Weighted cluster bounds for the t–J–V model on a chain with triangles, four-rings and five sites per cell at n = 4/5

Spin-½ electrons move on an infinite one-dimensional lattice with sites A, B, C, D and E in each cell, and the operators c are projected so that no site is doubly occupied. Each cell's bonds, with the far end's cell offset in brackets, are of four types:
  α: A–B, B–D
  β: A–C, A–E, C–D, D–E
  γ: C–E
  δ: A–D(1)
Coordination numbers are 4 for A and D, 2 for B, and 3 for C and E.

  H = Σ_bonds [−t T_ij + V n_i n_j + J(S_i·S_j − (1/4) n_i n_j)],

with T_ij = Σ_σ (c†_iσ c_jσ + h.c.), n_i = n_i↑ + n_i↓ and S_i the spin at i. Here t = 1, V = 3 and J = 1.5. There are n = 4/5 electrons per site, or 4 per cell, and e is the ground-state energy per site. How well do clusters of 2 to 10 sites bound e from below?

Bounds are rounded outwards (lower ones down, upper ones up), and levels are rounded down unless marked “about”; a tiny safety margin can shift even round values. Gaps and percentages come from the printed numbers.

Single bonds. Sharing each site's terms equally among its bonds writes H − μ Σ n_i, with μ = 8.8, as a sum of two-site operators h.
  α, 2 per cell (1 = A, 2 = B): h = −T_12 + 1.5 S_1·S_2 + 2.625 n_1 n_2 − 2.2 n_1 − 4.4 n_2. With N = 0 to 2 electrons the lowest levels are 0, −3.3 − 0.1√221 ≥ −4.7867 and −5.1.
  β, 4 per cell (1 = A, 2 = C): h = −T_12 + 1.5 S_1·S_2 + 2.625 n_1 n_2 − 2.2 n_1 − (44/15) n_2. The levels are 0, −77/30 − (1/30)√1021 ≥ −3.6318 and −109/30.
  γ, 1 per cell (1 = C, 2 = E): h = −T_12 + 1.5 S_1·S_2 + 2.625 n_1 n_2 − (44/15)(n_1 + n_2). The levels are 0, −59/15 and −131/30.
  δ, 1 per cell (1 = A, 2 = D): h = −T_12 + 1.5 S_1·S_2 + 2.625 n_1 n_2 − 2.2(n_1 + n_2). The levels are 0, −3.2 and −2.9.
A cell has ⟨Σ n_i⟩ = 4, so e ≥ [2 × (−5.1) + 4 × (−3.6334) − 4.3667 − 3.2 + 8.8 × 4]/5 ≥ 0.5799.

Upper bounds come from trial states. Uncorrelated sites, filled at random, have energy 2.688. A Fermi sea with one fixed spin direction on each site (a net spin of 0.08 per site) gives e ≤ 1.6890. Matrix-product states of bond dimension 16, 40 and 100 give e ≤ 1.3688, 1.3667 and 1.3665. A gap is the distance from a lower bound to 1.3665, relative to the energy 2.688 − 1.3665 = 1.3215 gained over the uncorrelated sites.

Anderson's clusters. Averaging a ground state over the lattice's symmetries keeps its energy and gives equivalent terms equal means. The equivalent sites are A ~ D and C ~ E. So if a cluster operator h has the same total coefficient, for each type of term, as one cell of H − μ Σ n_i, then 5e − 4μ = ⟨h⟩, which is at least the lowest level λ of h over all sectors of particle number and Sᶻ. Each bound has its own best μ, and a cluster's means refer to a mixture of the lowest states of h with the right density. Several clusters (I, II, …) may share h, and then their λ add. In equal sharing, each of them counts once for every symmetric copy that it has per cell. The table gives the lower bound on e when each total is shared equally, and when the shares are optimized. Sites are named by position, so B1 is site B of cell 1.
row | sites | shape | bonds | largest sector | equal weights | optimized | gap | seconds
(a) | A0 C0 E0; A0 B0 D1 | triangle; path | 2β 1γ; 1α 1δ | 6 | 0.4434 | 0.9491 | 32% | <0.1
(b) | A0 B0 C0 E0; A0 C0 E0 D1 | triangle, one dangling site; triangle, one dangling site | 1α 2β 1γ; 2β 1γ 1δ | 12 | 0.6774 | 1.1564 | 16% | <0.1
(c) | A0 B0 C0 E0; A0 B0 D0 D1 | triangle, one dangling site; path | 1α 2β 1γ; 2α 1δ | 12 | 0.1328 | 1.1160 | 19% | 0.1
(d) | A0 B0 C0 E0 D1 | triangle, two dangling sites | 1α 2β 1γ 1δ | 30 | 0.0581 | 1.1887 | 13% | <0.1
(e) | A0 B0 C0 D0 E0 D1 | two triangles, two 4-rings, one dangling site | 2α 4β 1γ 1δ | 90 | 0.8222 | 1.3220 | 3.4% | 0.1
(f) | A0 B0 C0 D0 E0 B1 D1 | two triangles, two 4-rings, two dangling sites | 3α 4β 1γ 1δ | 210 | 0.9506 | 1.3220 | 3.4% | 0.4
(g) | A0 A1 B1 C1 D1 E1 D2 | two triangles, two 4-rings, two dangling sites | 2α 4β 1γ 2δ | 210 | 0.1886 | 1.3393 | 2.1% | 0.2
(h) | A0 B0 C0 D0 E0 C1 D1 E1 | three triangles, two 4-rings | 2α 6β 2γ 1δ | 560 | 1.1952 | 1.3291 | 2.8% | 0.8
(i) | A0 B0 A1 B1 C1 D1 E1 D2 | two triangles, two 4-rings, three dangling sites | 3α 4β 1γ 2δ | 560 | 0.3774 | 1.3393 | 2.1% | 1
(j) | A0 B0 C0 D0 E0 A1 C1 D1 E1 | four triangles, two 4-rings | 2α 8β 2γ 1δ | 1680 | 1.0306 | 1.3321 | 2.6% | 2
(k) | A0 B0 C0 D0 E0 A1 B1 C1 D1 E1 | four triangles, four 4-rings | 4α 8β 2γ 1δ | 4200 | 1.2085 | 1.3413 | 1.9% | 3
With equal weights (c), (d), (g), (i) and (j) each lose to some smaller cluster. Optimized, (e) with 6 sites beats every equal-weight row. At equal size, optimized (i) beats (h) despite having fewer bonds.

Number the sites as listed, from 1. Row (a) has bonds β 12 13, γ 23 in I and α 12, δ 13 in II. Its optimized weights, at μ = 11.21, round to
  h on I = −4(T_12 + T_13)/2 − T_23 + 6(S_1·S_2 + S_1·S_3)/2 + 1.5 S_2·S_3 + 10.5(n_1 n_2 + n_1 n_3)/2 + 2.625 n_2 n_3 − 11.96 n_1 − 22.42(n_2 + n_3)/2.
  h on II = −2 T_12 − T_13 + 3 S_1·S_2 + 1.5 S_1·S_3 + 5.25 n_1 n_2 + 2.625 n_1 n_3 − 7.01 n_1 − 3.45 n_3 − 11.21 n_2.
With 0, 1, 2, … electrons the lowest levels are about 0.00, −14.92, −23.876, −23.880 on I; 0.00, −12.03, −16.216, −16.219 on II. The proved minima give e ≥ [−23.8801 − 16.2191 + 11.21 × 4]/5 ≥ 0.9481. A separate certificate, not shown, has less rounded coefficients, and its own minima over all particle numbers give 0.9491.

Row (d) has bonds α 12, β 13 14, γ 34, δ 15. Its optimized weights, at μ = 9.24, round to
  h = −2 T_12 − 4(T_13 + T_14)/2 − T_34 − T_15 + 3 S_1·S_2 + 6(S_1·S_3 + S_1·S_4)/2 + 1.5 S_3·S_4 + 1.5 S_1·S_5 + 5.25 n_1 n_2 + 10.5(n_1 n_3 + n_1 n_4)/2 + 2.625 n_3 n_4 + 2.625 n_1 n_5 − 17.3 n_1 − 1.18 n_5 − 9.24 n_2 − 18.48(n_3 + n_4)/2.
The levels are about 0.00, −18.72, −26.43, −30.982, −31.016, −28.85. The proved minimum gives e ≥ [−31.0161 + 9.24 × 4]/5 ≥ 1.1887.

Row (e) has bonds α 12 24, β 13 15 34 45, γ 35, δ 16. Its optimized weights, at μ = 10.19, round to
  h = −1.02 T_12 − 0.98 T_24 − 2.34(T_13 + T_15)/2 − 1.66(T_34 + T_45)/2 − T_35 − T_16 + 2.38 S_1·S_2 + 0.62 S_2·S_4 + 4.35(S_1·S_3 + S_1·S_5)/2 + 1.65(S_3·S_4 + S_4·S_5)/2 + 1.5 S_3·S_5 + 1.5 S_1·S_6 + 3.28 n_1 n_2 + 1.97 n_2 n_4 + 6.66(n_1 n_3 + n_1 n_5)/2 + 3.84(n_3 n_4 + n_4 n_5)/2 + 2.625 n_3 n_5 + 2.625 n_1 n_6 − 11.78 n_1 − 6.05 n_4 − 2.55 n_6 − 10.19 n_2 − 20.38(n_3 + n_5)/2.
The levels are about 0.00, −13.54, −23.77, −31.01, −34.151, −34.149, −33.61. The proved minimum gives e ≥ [−34.1508 + 10.19 × 4]/5 ≥ 1.3218. A separate certificate with less rounded coefficients gives 1.3220.

Row (g) has bonds α 23 35, β 24 26 45 56, γ 46, δ 15 27. In its certificate, at μ = 10.31, h is the sum over rows of the coefficient times the average of the operators.
operators | equal share | mean at equal shares (uncertified) | optimized coefficient, rounded
n_i on A and D, total −20.62:
  n_1, n_7 | 1/2 | 1.00 | −2.65
  n_2, n_5 | 1/2 | 0.04 | −17.97
The terms that leave no choice add −2(T_23 + T_35)/2 − 4(T_24 + T_26 + T_45 + T_56)/4 − T_46 − (T_15 + T_27)/2 + 3(S_2·S_3 + S_3·S_5)/2 + 5.25(n_2 n_3 + n_3 n_5)/2 + 6(S_2·S_4 + S_2·S_6 + S_4·S_5 + S_5·S_6)/4 + 10.5(n_2 n_4 + n_2 n_6 + n_4 n_5 + n_5 n_6)/4 + 1.5 S_4·S_6 + 2.625 n_4 n_6 + 1.5(S_1·S_5 + S_2·S_7)/2 + 2.625(n_1 n_5 + n_2 n_7)/2 − 10.31 n_3 − 20.62(n_4 + n_6)/2.
The levels are about 0.00, −12.71, −23.34, −30.83, −33.77, −34.544, −34.542, −34.16. The proved minimum gives e ≥ [−34.5436 + 10.31 × 4]/5 ≥ 1.3392. A separate certificate with less rounded coefficients gives 1.3393. Equal weights let ⟨n_1⟩ exceed ⟨n_2⟩ by 0.96, and the optimum brings both to about 0.64.

Reweighting (g) gains 1.1507, or 98% of its gap at equal weights.

The gap 0.0272 of (g) splits among the terms of H by the difference of their uncertified means:
term | coefficient per site | mean in the bound | in the best trial state | part of the gap
T_ij on α bonds | −0.4 | 0.05153 | 0.04226 | 0.0037
T_ij on β bonds | −0.8 | 0.33032 | 0.34312 | −0.0102
T_ij on γ bonds | −0.2 | 0.26717 | 0.31003 | −0.0086
T_ij on δ bonds | −0.2 | 0.54359 | 0.41162 | 0.0264
S_i·S_j on α bonds | 0.6 | −0.36681 | −0.37752 | −0.0064
n_i n_j on α bonds | 1.05 | 0.63174 | 0.65353 | 0.0229
S_i·S_j on β bonds | 1.2 | −0.06392 | −0.07426 | −0.0124
n_i n_j on β bonds | 2.1 | 0.50685 | 0.50622 | −0.0013
S_i·S_j on γ bonds | 0.3 | −0.54930 | −0.51720 | 0.0096
n_i n_j on γ bonds | 0.525 | 0.73241 | 0.68961 | −0.0225
S_i·S_j on δ bonds | 0.3 | −0.04303 | −0.04681 | −0.0011
n_i n_j on δ bonds | 0.525 | 0.28317 | 0.33456 | 0.0270
These approximate parts add up to 0.0271.

Result: 1.3413 ≤ e ≤ 1.3665, a gap of 1.9%. The lower bound comes from row (k), by a separate certificate that is not shown. The best mean-field energy found, 1.6890, is too high by 0.3225 to 0.3477.